Making a bootstrap see the offset charge of a circuit of four Josephson junctions on three islands

Superconducting islands 1, 2 and 3 and the ground, 0, are joined by the junctions 1–0 (area 0.5), 1–2 (two pairs at a time), 1–3 (flux phase π) and 3–0. A junction of the default area, 1, has capacitance C and Josephson energy 0.25, in units of e²/2C. A further capacitance 2C joins each of 1–2 and 2–3. H = 4(n − g)ᵀc⁻¹(n − g) + V, where c is the capacitance matrix in units of C, nⱼ = −i ∂/∂φⱼ counts Cooper pairs, with no cut-off, the offset charges are g = (0.4, 0.75, 0), and
  V = −0.125 cos φ₁ − 0.25 cos φ₃ + 0.25 cos(φ₁ − φ₃) − 0.25 cos(2φ₁ − 2φ₂).
Bound the ground energy E₀.

Bounds, including those on the charging energy, ε and the shift, are rounded outwards (lower ones down, upper ones up). Gaps and percentages come from the printed numbers.

Here c = [4.5, −3, −1; −3, 5, −2; −1, −2, 4], so the charging energy at g = 0 is (64n₁² + 112n₁n₂ + 88n₁n₃ + 68n₂² + 96n₂n₃ + 54n₃²)/19. With the offsets it is (6400n₁² + 11200n₁n₂ + 8800n₁n₃ + 6800n₂² + 9600n₂n₃ + 5400n₃² − 13520n₁ − 14680n₂ − 10720n₃ + 8209)/1900. With uⱼ = exp(iφⱼ), n − g has the same commutators as n, so squares alone can't prove more than the ground energy at g = 0. But charges are integers, which makes each of these products P nonnegative:
  n₁(n₁ − 1), n₂(n₂ − 1), n₃(n₃ − 1), (n₁ + n₂ − 1)(n₁ + n₂ − 2), (n₁ + n₃)(n₁ + n₃ − 1), (n₂ + n₃)(n₂ + n₃ − 1), (n₁ − n₃)(n₁ − n₃ − 1), (n₁ − n₂)(n₁ − n₂ + 1), (n₂ − n₃)(n₂ − n₃ − 1), (n₁ + n₂ + n₃ − 1)(n₁ + n₂ + n₃ − 2)

Subtracting
  0.5n₁(n₁ − 1) + 0.6(n₁ + n₂ + n₃ − 1)(n₁ + n₂ + n₃ − 2)
leaves the charging energy (4310n₁² + 8920n₁n₂ + 6520n₁n₃ + 5660n₂² + 7320n₂n₃ + 4260n₃² − 9150n₁ − 11260n₂ − 7300n₃ + 5929)/1900, which is at least 0.1593 for all real n. Its offset can only raise the energy, so E₀ ≥ 0.1593 + min ε, where ε is the local energy of any exp F under (431n₁² + 892n₁n₂ + 652n₁n₃ + 566n₂² + 732n₂n₃ + 426n₃²)/190 + V. Take
  F = 0.04 cos φ₁ + 0.1 cos φ₃ − 0.19 cos(φ₁ − φ₃) + 0.11 cos(2φ₁ − 2φ₂)
  ∂₁F = −0.04 sin φ₁ + 0.19 sin(φ₁ − φ₃) − 0.22 sin(2φ₁ − 2φ₂)
  ∂₂F = 0.22 sin(2φ₁ − 2φ₂)
  ∂₃F = −0.1 sin φ₃ − 0.19 sin(φ₁ − φ₃)
  ε = (−174321 − 92200 cos φ₁ − 82040 cos φ₃ + 6896 cos 2φ₁ + 26080 cos(φ₁ + φ₃) + 144920 cos(φ₁ − φ₃) + 42600 cos 2φ₃ − 15960 cos(2φ₁ − φ₃) − 38000 cos(φ₁ − 2φ₃) + 2640 cos(φ₁ − 2φ₂) + 74005 cos(2φ₁ − 2φ₃) − 26000 cos(2φ₁ − 2φ₂) + 20900 cos(φ₁ − 2φ₂ + φ₃) − 2640 cos(3φ₁ − 2φ₂) − 17600 cos(2φ₁ − 2φ₂ + φ₃) + 17600 cos(2φ₁ − 2φ₂ − φ₃) − 20900 cos(3φ₁ − 2φ₂ − φ₃) + 50820 cos(4φ₁ − 4φ₂))/3800000
A sum of squares proves ε ≥ −0.109, so E₀ ≥ 0.0503. On the charge states (−1, 1, 1), (0, 1, −1), (0, 1, 0), (0, 1, 1), (1, 1, −1), (2, −1, 0),
  H = [4529/1900, 0, 0.125, −0.0625, 0, 0; 0, 6849/1900, −0.125, 0, −0.0625, 0; 0.125, −0.125, 329/1900, −0.125, 0.125, −0.125; −0.0625, 0, −0.125, 4609/1900, 0, 0; 0, −0.0625, 0.125, 0, 2129/1900, 0; 0, 0, −0.125, 0, 0, 5849/1900],
and the vector (−0.05, 0.03, 1, 0.05, −0.12, 0.04) gives E₀ ≤ 0.1348.

Level L imposes ⟨O†O⟩ ≥ 0 on products of up to L of V's exponentials, or up to L − 1 and one charge, and ⟨O†PO⟩ ≥ 0 on products of up to L − 1. The duals are checked exactly. The gap is the distance to the best upper bound, relative to the shift E₀(g) − E₀(0) ≈ 0.169.

L | free moments | lower bound without P | with P | gap | seconds
1 | 38 | −0.074 | 0.063 | 0.40 | 0.07
2 | 340 | −0.03849 | 0.12977 | 0.0023 | 9

A trial state with all |nⱼ| ≤ 9 gives E₀ ≤ 0.13016. At g = 0, the last bound without P and a similar trial state put E₀(0) in [−0.03849, −0.03837], so the shift lies in [0.16814, 0.16865].

kept at level 2 (selected cases) | lower bound | part of the full gain
no P | −0.0385 | 0%
only ⟨P⟩ ≥ 0 | 0.1100 | 88.3%
only single islands' P | 0.1062 | 86.0%
only P = n₁(n₁ − 1) | 0.0976 | 80.9%
only P = n₂(n₂ − 1) | 0.0111 | 29.5%
only P = n₃(n₃ − 1) | −0.0385 | 0%
only P = (n₁ + n₂ − 1)(n₁ + n₂ − 2) | −0.0138 | 14.7%
only P = (n₁ + n₃)(n₁ + n₃ − 1) | 0.0591 | 58.0%
only P = (n₂ + n₃)(n₂ + n₃ − 1) | 0.0096 | 28.6%
only P = (n₁ + n₂ + n₃ − 1)(n₁ + n₂ + n₃ − 2) | 0.0206 | 35.1%
everything | 0.1297 | 100%

The last optimum without P has ⟨n⟩ = g, and its least ⟨P⟩ is ⟨(n₁ + n₃)(n₁ + n₃ − 1)⟩ = −0.23, which no integer charge allows.

As the first offset varies, with the products P shifted to follow it:

g₁ | E₀, from level 2 and a trial state
0 | [0.18204, 0.18224]
0.2 | [0.02423, 0.02445]
0.6 | [0.4939, 0.4951]
0.8 | [0.59684, 0.59719]